Exactly solvable pieces for the spin-1 Heisenberg model on the pendant-spin Shastry–Sutherland lattice, J = (1/4, 1/4, 1)

Spins 1 sit on the infinite Shastry–Sutherland lattice with one extra site hanging from every site. Its 2D cell has eight sites (A1 to A4, B1 to B4), and A2(−1,0) is A2 shifted by (−1,0) cells. Each cell's 14 bonds form three symmetry classes:
class 1, J₁ = 1/4: A1–A2, A1–A2(−1,0), A1–A4, A1–A4(0,1), A2–A3, A2–A3(0,1), A3–A4, A3–A4(1,0) (making a connected net)
class 2, J₂ = 1/4: A1–A3(−1,1), A2–A4 (making dimers)
class 3, J₃ = 1: A1–B4, A2–B3, A3–B1, A4–B2 (to the pendant sites, making dimers)
H = Σ J Sᵢ·Sⱼ counts each bond once, with ħ = 1. Bound the ground-state energy per site, e.

Decimal bounds are rounded outwards (lower ones down, upper ones up). Gaps and percentages come from the printed numbers.

Let cₖ be the mean of ⟨S·S⟩ over class k. The classes have 1, 1/4 and 1/2 bonds per site, so e = (1/4)c₁ + (1/16)c₂ + (1/2)c₃. An operator inequality on a small piece, averaged over its symmetry copies, constrains c₁, c₂ and c₃ in any state. Minimizing e under such constraints gives a lower bound. A piece's sites are numbered as listed, and a sum of spins shares its letter with its quantum number.

Single bonds allow −2 ≤ c₁, c₂, c₃ ≤ 1, so e ≥ −13/8, with the optimum c = (−2, −2, −2).

Stars.
(a) On the two-arm star {A1, B4, A3(−1,1)}, K = S₂+S₃ and T = S₁+K give S₁·K = (1/2)T(T+1) − (1/2)K(K+1) − 1, with minimum −3 at (K, T) = (2, 1) (next −2 at (1, 0), then −1 at (1, 1) and (2, 2)). Its bonds 1–3 (class 2) and 1–2 (class 3) give c₂ + c₃ ≥ −3, which the last optimum's −4 violates.
(b) The two-arm star {A1, A2, B4} has the levels of (a). Its bonds 1–2 (class 1) and 1–3 (class 3) give c₁ + c₃ ≥ −3, which the last optimum's −4 violates.
By c₃ ≥ −2, (a) and (b), e = (3/16)c₃ + (1/16)(c₂ + c₃) + (1/4)(c₁ + c₃) ≥ −3/8 − 3/16 − 3/4 = −21/16, now at c = (−1, −1, −2).

Simplices.
(c) On the triangle {A1, A2, A4}, T = S₁+S₂+S₃ gives S₁·S₂ + S₁·S₃ + S₂·S₃ = (1/2)T(T+1) − 3, with minimum −3 at T = 0 (next −2 at 1, then 0 at 2). Its bonds 1–2, 1–3 (class 1) and 2–3 (class 2) give 2c₁ + c₂ ≥ −3, which the last optimum's −3 just meets.
They gain nothing, as c = (−1, −1, −2) still satisfies the one inequality kept for these pieces.

Complete multipartite pieces.
(d) On the square {A1, A3, A2, A4} (opposite corners first), K = S₁+S₂, L = S₃+S₄ and T = K+L give K·L = (1/2)T(T+1) − (1/2)L(L+1) − (1/2)K(K+1), with minimum −6 at (K, L, T) = (2, 2, 0) (next −5 at (2, 2, 1)). Its four bonds of class 1 give 4c₁ ≥ −6, which the last optimum's −4 satisfies.
They gain nothing, as c = (−1, −1, −2) still satisfies the one inequality kept for these pieces.

Pieces with weighted inner bonds.
(e) On the tailed triangle {A1, B4, A2, A4}, K = S₃+S₄, L = S₂+K and T = S₁+L give 2S₁·L + S₃·S₄ = T(T+1) − L(L+1) + (1/2)K(K+1) − 4, with minimum −7 at (K, L, T) = (1, 2, 1) and (2, 3, 2) (next −6 at (0, 1, 0)). Its bonds 1–3, 1–4 (class 1), 3–4 (class 2) and 1–2 (class 3), counted with their weights, give 4c₁ + c₂ + 2c₃ ≥ −7, which the last optimum's −9 violates.
By c₃ ≥ −2 and (e), e = (3/8)c₃ + (1/16)(4c₁ + c₂ + 2c₃) ≥ −3/4 − 7/16 = −19/16, now at c = (−3/5, −3/5, −2).

Trial states give upper bounds.
Put A2, A4, B1 and B4 down and A1, A3, B2 and B3 up in every cell. Then 8 of 8, 0 of 2 and 4 of 4 bonds are antiparallel, so c = (−1, 1, −1) and e ≤ −11/16 = −0.6875.
On each antiparallel bond of class 3, with i up and j down, now apply exp(−2iθ SˣᵢSʸⱼ), and write s = sin θ, u = cos θ. These gates commute, and a partner of spin S shortens a site's mean spin by u^(2S). Summing 2S over a site's partners gives m = 2. With g = uᵐ⁻¹, a gated bond's ⟨S·S⟩ is multiplied by gᵢgⱼ + s(gᵢ + gⱼ), and any other's by u^(2S) for each partner that its ends don't share:
  c₁ = −u⁴
  c₂ = u⁴
  c₃ = −u² − 2su
At s = 0.43, c ≈ (−0.6644, 0.6644, −1.5915) and e ≤ −0.9203.
Or isolate the bonds {A1, B4}, {A2, B3}, {A3, B1} and {A4, B2}, repeated in every cell. Rotation-averaged ground states make all other bonds vanish. So e ≤ (−4 × 2)/8 = −1.

Each row keeps the pieces above it, except in the last column. Gaps run from the exact fractions above to the −1 of the product of pieces, relative to its magnitude.
pieces added | inequalities kept for these pieces (the strongest for each left side) | e ≥ | gap | e ≥ from these and single bonds
single bonds | 6 | −1.6250 | 63% | −1.6250
stars | 13 | −1.3125 | 31% | −1.3125
simplices | 1 | −1.3125 | 31% | −1.4375
complete multipartite pieces | 1 | −1.3125 | 31% | −1.5000
pieces with weighted inner bonds | 90 | −1.1875 | 19% | −1.1875
The last column also rests on:
  for simplices, e = (1/8)c₁ + (1/2)c₃ + (1/16)(2c₁ + c₂) ≥ −1/4 − 1 − 3/16 = −23/16
  for complete multipartite pieces, e = (1/16)c₂ + (1/2)c₃ + (1/16)(4c₁) ≥ −1/8 − 1 − 3/8 = −3/2
Of the inequalities kept in all rows together, 100 aren't printed above, as no bound in the table needs them.

So −1.1875 ≤ e ≤ −1.0000. The product of pieces, with c = (0, 0, −2), leaves slack 0 in c₃ ≥ −2 and 3 in (e). Multiplied by 3/8 and 1/16, that is 0% and 100% of the gap of 3/16. With e ≤ −1, the inequalities above force −1.250 ≤ c₁ ≤ 0.250; c₂ ≥ −1.500; c₃ ≤ −1.500. Separable pairs have c₃ ≥ −1, so there are entangled bonds in class 3.

Varying J₁ alone also uses:
  3c₁ + 2c₂ + 2c₃ ≥ −7, from weights 2 (1–2, 1–3, 1–4) and 1 (3–4) on the tailed triangle {A1, B4, A2(−1,0), A3(−1,1)}
  8c₁ + c₂ + 2c₃ ≥ −11, from weights 2 (1–2, 1–3, 1–4, 1–5, 1–6) and 1 (5–6) on the 6-site piece {A1, B4, A2(−1,0), A4(0,1), A2, A4}
The bound is then a broken line:
J₁ | optimal c | e ≥
0 to 3/32 | (−1/3, −1, −2) | −17/16 − (1/3)J₁
3/32 to 1/4 | (−3/5, −3/5, −2) | −83/80 − (3/5)J₁
1/4 to 2 | (−1, 1, −2) | −15/16 − J₁